Local energies of the spin-(½, 1) Heisenberg sawtooth chain with rhombic anisotropy

Each cell n ∈ ℤ has spins aₙ and bₙ of lengths ½ and 1 (ħ = 1), and

H = Σₙ [−aₙ·bₙ − bₙ·aₙ₊₁ + 2 aₙ·aₙ₊₁ − 0.1 [(bˣₙ)² − (bʸₙ)²]].

Bound the ground-state energy per cell, e, by Barta's inequality with Jastrow functions.

Bounds are rounded outwards (lower ones down, upper ones up), but a fraction's decimal after ≈ is rounded to the nearest. Gaps come from the printed bounds.

No pattern of turns by π about z, repeating every one or two cells, makes all off-diagonal elements negative. So replace each by minus its size, which gives an energy e′ ≤ e. The gaps below include e − e′. The ground state is then nonnegative, so for any ψ > 0, e′ is an average of the local energy Hψ/ψ per cell over configurations, and at least its minimum. For spins of length s and z component m, put ψ = φ Π √binomial(2s, s + m). A step from m to m ± 1 then contributes s ∓ m in place of a square root. A pattern lists the sites in the order a₁, b₁, a₂, … and repeats. In patterns, +, 0 and − are m = 1, 0 and −1.

For φ = 1 the local energy is −0.6 on ↑+, −0.5 on ↑0, −0.55 on ↑+↑0, −2.6 on ↑+↓+, −2.55 on ↑+↓0 and −2.5 on ↑0↓0, and a search of all patterns finds nothing lower than −2.6.

For φ = Πₙ u^(2 aᶻₙaᶻₙ₊₁) v^((bᶻₙ)²), lowering aᶻₙ and raising bᶻₙ multiplies φ by u^(−2aᶻₙ₋₁ − 2aᶻₙ₊₁) v^(2bᶻₙ + 1); lowering bᶻₙ and raising aᶻₙ₊₁, by u^(2aᶻₙ + 2aᶻₙ₊₂) v^(−2bᶻₙ + 1); lowering aᶻₙ and raising aᶻₙ₊₁, by u^(−2aᶻₙ₋₁ + 2aᶻₙ₊₂); lowering bᶻₙ twice, by 1 (with the values before the move).

pattern | local energy | at u = 4/5, v = 10/9
↑+ | −0.6 | −0.6000
↑0 | 0.5 − u⁻²v | −1.2361
↑− | 1.4 − 2u⁻²v⁻¹ | −1.4125
↑+↑0 | −0.05 − 0.5u⁻²v | −0.9181
↑0↓0 | −0.5 − u² − u²v | −1.8511
↑+↓−↓+ | −19/15 − (2/3)v⁻¹ | −1.8667
↑0↑0↓0↓0 | −0.5u⁻² − v | −1.8924
↑0↓+↓0↑− | 0.45 − 0.5(u⁻² + v) − v⁻¹ | −1.7868

Each piece of the local energy depends on at most seven consecutive spins, so a configuration is a path through overlapping words, and the lowest is a cycle. The table shows a few, including the lowest from a search of them all, the pattern ↑0↑0↓0↓0, so e ≥ −545/288 ≈ −1.8924.

A matrix-product state of bond dimension 32 gives e ≤ −1.126. Each row below optimizes one factor for every product of z components of its type and of even degree. Distances count places in the order above. The factors printed above were simplified, so a row of the same type can do better. A gap is the distance to −1.126 as a fraction of |e| ≈ 1.126.

products | factors | e ≥ | gap | some lowest patterns | time
one site | 1 | −2.552 | 127% | ↑+↓+, ↑0↓0 | 0.01 s
pairs, distance ≤ 1 | 3 | −2.552 | 127% | ↑+↓+, ↑+↓−, ↑0↓0 | 0.01 s
pairs, distance ≤ 2 | 5 | −1.855 | 65% | ↑+↓−↓+, ↑0↑0↓0↓0, ↑0↓+↓0↑− | 0.03 s
pairs, distance ≤ 3 | 7 | −1.849 | 64% | ↑+↑−↓−, ↑+↓−↓+, ↑0↑−↓− | 0.07 s
pairs, distance ≤ 4 | 9 | −1.804 | 60% | ↓+, ↑+↑0↓−↓0, ↑0↑0↓0↓0 | 0.5 s
degree ≤ 4, distance ≤ 2 | 9 | −1.848 | 64% | ↑0↓0, ↑0↑0↓0↓0, ↑0↓+↓0↑− | 0.08 s
degree ≤ 4, distance ≤ 3 | 19 | −1.841 | 63% | ↑0↓0, ↑+↑−↓−, ↑+↓−↓+ | 0.2 s

So local energies and that state give −1.804 ≤ e ≤ −1.126. The lower bound comes from the optimized factors of the row “pairs, distance ≤ 4”, by a separate certificate that is not printed. For comparison, locally translation-invariant density matrices on six spins give e ≥ −1.232 (0.3 s), a gap of 0.106, which is 6.4 times narrower than the 0.678 of local energies. Altogether, with those density matrices, −1.232 ≤ e ≤ −1.126.